An acceptor in a spherical valence band under uniaxial strain

The Luttinger parameters are γ₁ = 1 and γ₂ = γ₃ = 0.35. With spin-3/2 matrices J, in effective atomic units, H = 0.9375p² − 0.35(p·J)² + 0.25J_z² − 1/r. Enclose E, the lowest level with F_z = L_z + J_z = 1/2 and even parity, in the 3D continuum.

Bounds are rounded outwards (lower ones down, upper ones up). Gaps and percentages come from the printed numbers.

The bands' inverse masses are 0.3 and 1.7. At p = 0 the states J_z = 3/2, 1/2, −1/2, −3/2 have energies 0.5625, 0.0625, 0.0625 and 0.5625, so the lowest edge is E₀ = 0.0625. The kinetic energy is ½p·Gp for a 12×12 matrix G, whose symmetric choice has eigenvalues −0.4 (×4), 1.35 (×6) and 2.75 (×2). The momenta commute, so 0.7iε_abc J_c can be added to G_ab for free, which makes them 0.3 (×10) and 4.5 (×2).

The kinetic energy is at least 0.15p², and the sector's lowest Coulomb level has n = 1, so E ≥ −1/(2·0.3·1²) + 0.0625 ≥ −1.6042. From above, the trial function e^(−λr) with nℓ, m, spin = 1s, 0, 1/2 has ⟨H⟩ = 0.5λ² − λ + 0.0625, and λ = 1 gives E ≤ −0.4375.

To prove E ≥ ε, show that H − ε has no negative eigenvalue. For a share t of the kinetic energy, write H − ε = [t(p² + λ²)/2 − 1/r] + W. The bracket is diagonal in the Sturmians, which are Coulomb functions with the common exponent λ and ⟨1/r⟩ = 1. Its entries are tλn − 1, with n = radial nodes + ℓ + 1, so only the first few are negative. W is a sum of squares ‖Xψ‖². Projecting each Xψ on a few Sturmians can only lower it, and leaves a finite matrix (Bazley–Fox).

Take t = 0.29, λ = 2.65 and ε = −0.9558, so that W = ½p·(G − 0.29)p + diag(0.5000375, 0.0000375, 0.0000375, 0.5000375). Drop the last term, which is positive. Let c₁ to c₇ be ψ's coefficients on (nℓ, m, spin) = (1s, 0, 1/2), (2s, 0, 1/2), (3s, 0, 1/2), (3d, 2, −3/2), (3d, 1, −1/2), (3d, 0, 1/2), (3d, −1, 3/2). The bracket is nonnegative on all others, and on these it gives
  −0.2315c₁² + 0.537c₂² + 1.3055c₃² + 1.3055c₄² + 1.3055c₅² + 1.3055c₆² + 1.3055c₇².
Projected on n ≤ 2, the term in p·(G − t)p adds
  0.7056(c₁ − (√3/3)c₃ + 1.138c₄ − (70√6/213)c₆ + 1.138c₇)²
  + 1.881(c₄ − 0.8539c₅ + 0.6923c₆ − 0.4861c₇)²
  + 0.03271(c₅ − 0.7269c₆ + 0.6845c₇)²
  + 0.02831(c₆ − 0.5558c₇)²
  + 0.02152(c₇)².
The sum has the diagonal 0.474, 0.537, 1.54, 4.10, 2.71, 2.71, 2.71. Eliminating c₇ down to c₁ gives the pivots 2.71, 2.08, 2.20, 3.04, 1.39, 0.537, 0.014. With no negative pivots, E ≥ −0.9558.

Now every square is projected on n ≤ N + 1 and ℓ ≤ max ℓ + 1. The upper bound is Rayleigh–Ritz's on n ≤ N, with its own λ, and both are checked in interval arithmetic.
N | max ℓ | functions | λ | t | lower | upper | gap/binding | seconds, given λ
1 | 0 | 1 | 2.6 | 0.29 | −0.94 | −0.43 | 0.60 | 0.1
2 | 1 | 2 | 2.4 | 0.298 | −0.850 | −0.43 | 0.49 | 0.1
3 | 2 | 7 | 2.4 | 0.298 | −0.810 | −0.755 | 0.064 | 0.1
5 | 4 | 21 | 2.4 | 0.298 | −0.7976 | −0.7856 | 0.014 | 0.2
7 | 5 | 39 | 2.4 | 0.297 | −0.7943 | −0.7894 | 0.0057 | 0.2
10 | 6 | 82 | 2.4 | 0.29 | −0.7927 | −0.79075 | 0.0023 | 0.2
14 | 7 | 134 | 2.4 | 0.29 | −0.79180 | −0.79109 | 8.3e-4 | 0.3
20 | 8 | 260 | 2.4 | 0.29 | −0.79144 | −0.791185 | 3.0e-4 | 0.5
28 | 10 | 468 | 2.4 | 0.29 | −0.791295 | −0.791200 | 1.1e-4 | 1
34 | 12 | 682 | 2.4 | 0.29 | −0.791257 | −0.791203 | 6.3e-5 | 2
The binding energy obeys 0.853703 ≤ E₀ − E ≤ 0.853757, and relative gaps use its lower end. The earlier lower bounds fall short of the best upper one by 95.2% (heaviest mass) and 19% (the worked projection).

Keeping only the lowest angular momenta, at N = 20 and the same λ, with t searched afresh:
max ℓ | its weight in ψ at N = 34 (uncertified) | lower | upper
0 | 0.8264 | −0.889 | −0.43
2 | 0.1732 | −0.79158 | −0.79054
4 | 3.1e-4 | −0.79144 | −0.791184
6 | 5.1e-7 | −0.79144 | −0.791185

The best Ritz function's moments (uncertified), with the first trial's in brackets, are ⟨1/r⟩ ≈ 1.83 (1.00), ⟨r⟩ ≈ 0.880 (1.50), ⟨p²⟩ ≈ 4.77 (1.00), ⟨J_z⟩ ≈ 0.426 (0.500) and ⟨J_z²⟩ ≈ 0.500 (0.250).

Varying the coefficient of J_z²:
coefficient of J_z² | E₀ | binding at least | at most
0 | 0 | 0.92847 | 0.92858
0.125 | 0.03125 | 0.88775 | 0.88786
0.25 | 0.0625 | 0.85370 | 0.85376
0.5 | 0.125 | 0.80051 | 0.80065
1 | 0.25 | 0.73185 | 0.73199

The sector's lowest level of H + gJ_z² is concave in g, and its slope is the mean ⟨J_z²⟩. So the chords between lower bounds at ±g and E ≤ −0.791203 enclose that mean.
g | lower at g | lower at −g | mean ≥ | ≤
0.07 | −0.757082 | −0.827093 | 0.487 | 0.513
0.007 | −0.787768 | −0.794762 | 0.490 | 0.509
0.0008 | −0.790857 | −0.791657 | 0.43 | 0.57